A waveguide of width 5 with two bulges

x | 0 | 4 | 10 | 12 | 14 | 15 | 19 | 21
ceiling | 5 | 4 | 0 | 1 | 1 | −1 | 0 | −5
floor | 0 | −1 | −3 | −5 | −6 | −7 | −8 | −10

Two hard walls run straight between these heights, and level beyond them. Bound the eigenvalues λₙ of −∇² below the continuum.

Bounds are rounded outwards (lower ones down, upper ones up), and all levels with the potential V are rounded down. Gaps and percentages come from the printed numbers.

The continuum's edge is π²/25 = 0.3947842. A cross-section of width w costs at least V = π²/w², so the lowest level of −f″ + Vf is a lower bound. Trial states f(x) times the local transverse ground state instead see W = V + (π²(a² + ab + b²)/3 + (a − b)²/4)/w², where a and b are the floor's and ceiling's slopes. So every level of −f″ + Wf is an upper bound (Born–Huang).

x | w | a, b | Ww²
0 to 4 | 5 | −1/4, −1/4 | 17π²/16 = 10.49
4 to 10 | 5 to 3 | −1/3, −2/3 | 34π²/27 + 1/36 = 12.46
10 to 12 | 3 to 6 | −1, 1/2 | 5π²/4 + 9/16 = 12.90
12 to 14 | 6 to 7 | −1/2, 0 | 13π²/12 + 1/16 = 10.75
14 to 15 | 7 to 6 | −1, −2 | 10π²/3 + 1/4 = 33.15
15 to 19 | 6 to 8 | −1/4, 1/4 | 49π²/48 + 1/16 = 10.14
19 to 21 | 8 to 5 | −1, −5/2 | 17π²/4 + 9/16 = 42.51

At the energy edge − κ², the solution that decays on the left starts with f′/f = κ. By Sturm, a level lies lower exactly if f has a node or ends with f′/f < −κ. In unit steps, integrate with each step's least V at κ = 0.39, and with its largest W at κ = 0. The integration carries unrounded values.

to x | w there | least V | f′/f | largest W | f′/f
1 | 5 | 0.395 | 0.390 | 0.419 | 0.024
2 | 5 | 0.395 | 0.390 | 0.419 | 0.048
3 | 5 | 0.395 | 0.390 | 0.419 | 0.069
4 | 5 | 0.395 | 0.390 | 0.419 | 0.087
5 | 14/3 | 0.395 | 0.390 | 0.572 | 0.235
6 | 13/3 | 0.453 | 0.430 | 0.663 | 0.396
7 | 4 | 0.526 | 0.494 | 0.779 | 0.545
8 | 11/3 | 0.617 | 0.575 | 0.926 | 0.682
9 | 10/3 | 0.734 | 0.668 | 1.121 | 0.818
10 | 3 | 0.888 | 0.774 | 1.384 | 0.969
11 | 9/2 | 0.487 | 0.583 | 1.433 | 1.012
12 | 6 | 0.274 | 0.389 | 0.637 | 0.638
13 | 13/2 | 0.234 | 0.273 | 0.299 | 0.325
14 | 7 | 0.201 | 0.181 | 0.255 | 0.132
15 | 6 | 0.201 | 0.118 | 0.921 | 0.523
16 | 13/2 | 0.234 | 0.097 | 0.282 | 0.263
17 | 7 | 0.201 | 0.050 | 0.240 | 0.078
18 | 15/2 | 0.175 | −0.017 | 0.207 | −0.113
19 | 8 | 0.154 | −0.111 | 0.180 | −0.393
20 | 13/2 | 0.154 | −0.228 | 1.006 | 0.176
21 | 5 | 0.234 | −0.307 | 1.700 | 0.984

The first ends above −0.39 with no node, so no level is below 0.2426. The second fails to show binding. These and finer steps give these levels, where with V only the first is a bound:

step | levels with V | with W
1 | 0.2467, 0.38675 | unbound
1/4 | 0.2629 | unbound
1/32 | 0.2682 | unbound

Cutting off a lead 1.5 widths down with a Robin wall of coefficient κ leaves a tail that costs at least its threshold minus κ². So λₙ is at least the smaller of that and the cut region's n-th level, which finite elements bound by Lehmann–Goerisch. The same functions, with tails that decay at the rate κ, give upper bounds. Binding is the edge minus the upper bound.

n | κ | lower | upper | binding/edge | gap/binding
1 | 0.2062 | 0.352222 | 0.352227 | 10.8% | 0.012%

Neumann cuts at x = 0 and 21 leave level 2 at or above 0.4702, so exactly one level lies below the edge. Of the binding energy of λ₁, in steps of 1/32, V gives 297%, and W gives nothing.